Barta's bound for the XY model on a 7-site fragment of the square lattice

For 7 spins 1/2, H = Σ (SᵢˣSⱼˣ + SᵢʸSⱼʸ) over 8 bonds: 1–2, 2–3, 2–5, 3–4, 3–6, 4–7, 5–6, 6–7. Bound the lowest energy E with total Sᶻ = 1/2, and the step from E to the lowest energy with Sᶻ = 3/2.

Bounds are rounded outwards (lower ones down, upper ones up) unless marked “about”, and the stars' minima are rounded down. Errors and the step's range come from the printed bounds.

Rotating the sublattice {2,4,6} by π about z (Marshall) makes every exchange element −1/2, so E ≥ min Hψ/ψ for any ψ > 0 on the 35 configurations with 3 spins down. If a counts antiparallel bonds, ψ = 1 has Hψ/ψ = −0.5a. As a is at most 8 and averages 8×2×3×4/(7×6) = 32/7, −4 ≤ E ≤ −2.285.

Take ψ = tᵃ with t = 1.19. Exchanging an antiparallel bond's spins adds −½t^(the change in a) to the diagonal energy. The worst configuration at each a:
a | configurations | down spins of the worst | Hψ/ψ
8 | 1 | {2,4,6} | −½(2t⁻² + 4t⁻³ + 2t⁻⁴) ≥ −2.392
7 | 1 | {3,5,7} | −½(t⁻¹ + 2t⁻² + 3t⁻³ + t⁻⁴) ≥ −2.266
6 | 5 | {2,3,7} | −½(t + 2 + 2t⁻¹ + t⁻²) ≥ −2.789
5 | 10 | {1,3,6} | −½(3t + 2) ≥ −2.785
4 | 12 | {2,3,4} | −½(t⁴ + t² + t + 1) ≥ −2.806
3 | 5 | {5,6,7} | −½(t⁴ + t³ + t²) ≥ −2.554
2 | 1 | {1,2,5} | −½(t⁴ + t³) ≥ −1.846
So E ≥ −2.806. Raising t worsens the row a = 4, and lowering it a = 6. Numerically, those values of a hold 23% and 23% of the true state's weight.

For comparison, a star of d bonds with Sᶻ = m has its lowest level at −Δ/4 − ½√((d+1)²/4 + (Δ² − 1)m²) if |m| ≤ (d − 1)/2, where Δ = 0 is the zz coupling. Its polarized states, at Δd/4, lie higher. H is the sum of the stars of 2 and 3 bonds around {2,4,6}, with the minima −½√(1.5² − 1×0.5²) and −4/4, so E ≥ −0.708 − 2×1 = −2.708.

The eigenvector certifies −2.47808 ≤ E ≤ −2.47807. Barta's and Rayleigh's bounds, each optimized, with parameters counted after symmetry and errors relative to that upper end:
  tᵃ (1 parameter): −2.791 (13%) and −2.434 (1.8%)
  a factor per bond and site (14 parameters): −2.609 (5.3%) and −2.464 (0.57%)
  + pairs at distance 2 (20 parameters): −2.519 (1.7%) and −2.4768 (0.051%)
  + all pairs (20 parameters): −2.519 (1.7%) and −2.4768 (0.051%)
Rayleigh's best t is about 1.200, and at its unrounded value Barta's bound is about −2.86.

With 2 spins down, such functions give [−2.060586, −2.060585]. So by them alone the step lies between −2.060586 + 2.4768 = 0.416214 and −2.060585 + 2.519 = 0.458415. That sector's eigenvector certifies [−2.060586, −2.060585], and the two eigenvectors narrow the difference to [0.417484, 0.417495].